Electrons at fillings 2/9, 2/7 and 3/7 of bilayer graphene's N = 2 Landau level, with bare Coulomb repulsion

Spin-polarized electrons on the infinite plane are confined to bilayer graphene's N = 2 Landau level, with ν particles per flux quantum. Lengths are in magnetic lengths ℓ, and energies in e²/ℓ. The pair potential is v(r) = 1/r, with transform v̂(k) = 2π/k. The level's form factor is F = 1 − (1/2)x + (1/16)x², with x = k². We bound ε, the least interaction energy per particle less the uniform mean field, in this projected model.

Bounds are rounded outwards: lower ones and their terms down, and upper ones (the trial states' energies) up. Gaps and percentages come from the printed numbers.

The guiding centres Rⱼ have a structure factor s = ⟨|Σⱼ exp(ik·Rⱼ)|²⟩/N ≥ 0, averaged over angles and without the mean density's peak. Write x = k² and [f] = ∫s f exp(−x/2) dx. A particle has on average aₘ = 2ν − 2(−1)ᵐ + [Lₘ] ≥ 0 partners of relative angular momentum m, with Laguerre's Lₘ(x). The statistics make aₘ = 0 for even m. With U = (1 − (1/2)x + (1/16)x²)²/(2√x), ε = ε₀ + [U]/2, where ε₀ = −½∫U exp(−x/2) dx = −0.37453, rounded down. Since s ≥ 0, any W ≤ U has [W] ≤ [U]. A certificate is a W whose moment the constraints bound from below. Interval arithmetic proves each inequality for all x > 0.

Those are the pair constraints. For three-fermion operators O, ⟨O†O + OO†⟩ ≥ 0 gives matrix conditions on the same unknowns. T2 is for a pair with odd m and a hole with angular momentum j about it, up to some m + j. Its diagonal is aₘ/4 + [ψ] ≥ 1, where ψ = 2(i!/(i + l)!) xˡ Lᵢ⁽ˡ⁾(x)² exp(−x/2), i = min(m, j) and l = |m − j|. T1 is for three particles, up to some total angular momentum, and starts with 3a₁ + a₃ ≥ 16 − 16/(3ν).

ν = 2/9.
W = 0.189L₀ + 0.1075L₁ + 0.0647L₂ + 0.0176L₃ + 0.0194L₄ + 0.0034L₅ = 0.4016 − 0.3843x + 0.2679x²/2 − 0.1292x³/6 + 0.0364x⁴/24 − 0.0034x⁵/120 ≤ U

x | 0.5 | 1 | 1.7 | 4 | 6 | 10 | 14.3
U | 0.4145 | 0.1582 | 0.0419 | 0 | 0.0128 | 0.8005 | 5.813
W | 0.2403 | 0.1312 | 0.0419 | −0.0113 | 0.0121 | 0.7536 | 5.808

So [W] = 0.2892 − 0.8032ν + 0.1075a₁ + 0.0176a₃ + 0.0034a₅, and ε ≥ −0.37453 + 0.05535 = −0.31918.

ν = 2/7.
W = 0.1203L₀ + 0.0643L₁ + 0.0386L₂ + 0.0031L₃ + 0.0127L₄ + 0.0012L₅ = 0.2402 − 0.2076x + 0.1361x²/2 − 0.0659x³/6 + 0.0187x⁴/24 − 0.0012x⁵/120 ≤ U

x | 0.5 | 1 | 2.2 | 4 | 7.8 | 10 | 15 | 20.1
U | 0.4145 | 0.1582 | 0.0138 | 0 | 0.1458 | 0.8005 | 7.383 | 29.27
W | 0.1521 | 0.0904 | 0.0136 | −0.0151 | 0.1443 | 0.7775 | 7.220 | 28.74

So [W] = 0.206 − 0.4804ν + 0.0643a₁ + 0.0031a₃ + 0.0012a₅, and ε ≥ −0.37453 + 0.03437 = −0.34016.

ν = 3/7.
W = 0.0747L₀ + 0.0385L₁ + 0.0275L₂ + 0.0118L₄ + 0.0009L₅ = 0.1534 − 0.1452x + 0.1073x²/2 − 0.0562x³/6 + 0.0163x⁴/24 − 0.0009x⁵/120 ≤ U

x | 0.5 | 1 | 2 | 2.9 | 4 | 6.2 | 10 | 15
U | 0.4145 | 0.1582 | 0.0221 | 0.0017 | 0 | 0.0184 | 0.8005 | 7.383
W | 0.0931 | 0.0532 | 0.0133 | 0.0016 | −0.0023 | 0.0180 | 0.7414 | 7.122

So [W] = 0.1492 − 0.3068ν + 0.0385a₁ + 0.0009a₅, and ε ≥ −0.37453 + 0.00885 = −0.36568.

Upper bounds come from Hartree–Fock states. Uniform occupation gives νε₀, and each density wave adds its direct energy less its exchange. One crystal that converged poorly is left out.

State | ν = 2/9 | ν = 2/7 | ν = 3/7
uniform occupation | −0.0832 | −0.1070 | −0.1605
stripes | −0.2554 (period 5.1) | −0.2747 (period 4.8) | −0.3033 (period 4.4)
triangular Wigner crystal | −0.2944 | −0.3074 | −0.3198
triangular crystal of 2-particle bubbles | −0.2261 | −0.2637 | −0.3078
triangular crystal of 3-particle bubbles | −0.1531 | – | −0.2855
triangular crystal of 4-particle bubbles | – | −0.1554 | −0.2590

Optimized lower bounds follow, first from the pair constraints up to a given m, and last with one group of them left out.

Constraints | ν = 2/9 | ν = 2/7 | ν = 3/7 | Time
s ≥ 0 alone | −0.3746 | −0.3746 | −0.3746 | –
m ≤ 1 | −0.3706 | −0.3728 | −0.3745 | 0.06 s
m ≤ 3 | −0.3422 | −0.3547 | −0.3723 | 0.1 s
m ≤ 5 | −0.3191 | −0.3397 | −0.3656 | 0.08 s
m ≤ 7 | −0.3183 | −0.3382 | −0.3650 | 0.1 s
m ≤ 11 | −0.3180 | −0.3375 | −0.3649 | 0.1 s
m ≤ 15 | −0.3177 | −0.3371 | −0.3649 | 0.2 s
m ≤ 19 | −0.3175 | −0.3370 | −0.3649 | 0.2 s
pairs and T1 to 15 | −0.3175 | −0.3370 | −0.3635 | 0.3 s
pairs and T2 to 4 | −0.3175 | −0.3370 | −0.3649 | 0.3 s
pairs and T2 to 10 | −0.3163 | −0.3346 | −0.3539 | 0.4 s
pairs and T1 to 15 and T2 to 16 | −0.3126 | −0.3300 | −0.3522 | 1.7 s
m ≤ 19 without the statistics' zeros | −0.3178 | −0.3390 | −0.3654 | –
m ≤ 19 without aₘ ≥ 0 | −0.3710 | −0.3713 | −0.3719 | –

With gaps relative to the best trial state's gain over uniform occupation:
At ν = 2/9, −0.3126 ≤ ε ≤ −0.2944 (8.6%); T1 and T2 close 21% of the gap that pairs leave.
At ν = 2/7, −0.3300 ≤ ε ≤ −0.3074 (11%); T1 and T2 close 24% of the gap that pairs leave.
At ν = 3/7, −0.3522 ≤ ε ≤ −0.3198 (20%); T1 and T2 close 28% of the gap that pairs leave.

The first amplitudes at the relaxations' optima are uncertified, and 0 means under 0.0005.

m | 1 | 3 | 5 | 7
pseudopotential Vₘ | 0.471 | 0.303 | 0.235 | 0.194
ν = 2/9: aₘ with pair constraints | 0 | 0 | 0 | 3.39
with T1 and T2 | 0 | 0 | 1.12 | 1.01
in the best trial state | 0.03 | 0.31 | 1.03 | 1.64
ν = 2/7: aₘ with pair constraints | 0 | 0 | 2.73 | 3.58
with T1 and T2 | 0 | 0.78 | 1.88 | 0.83
in the best trial state | 0.13 | 0.90 | 1.80 | 1.74
ν = 3/7: aₘ with pair constraints | 0 | 3.47 | 1.00 | 3.28
with T1 and T2 | 0.25 | 3.05 | 1.78 | 0.89
in the best trial state | 0.74 | 2.22 | 2.08 | 1.27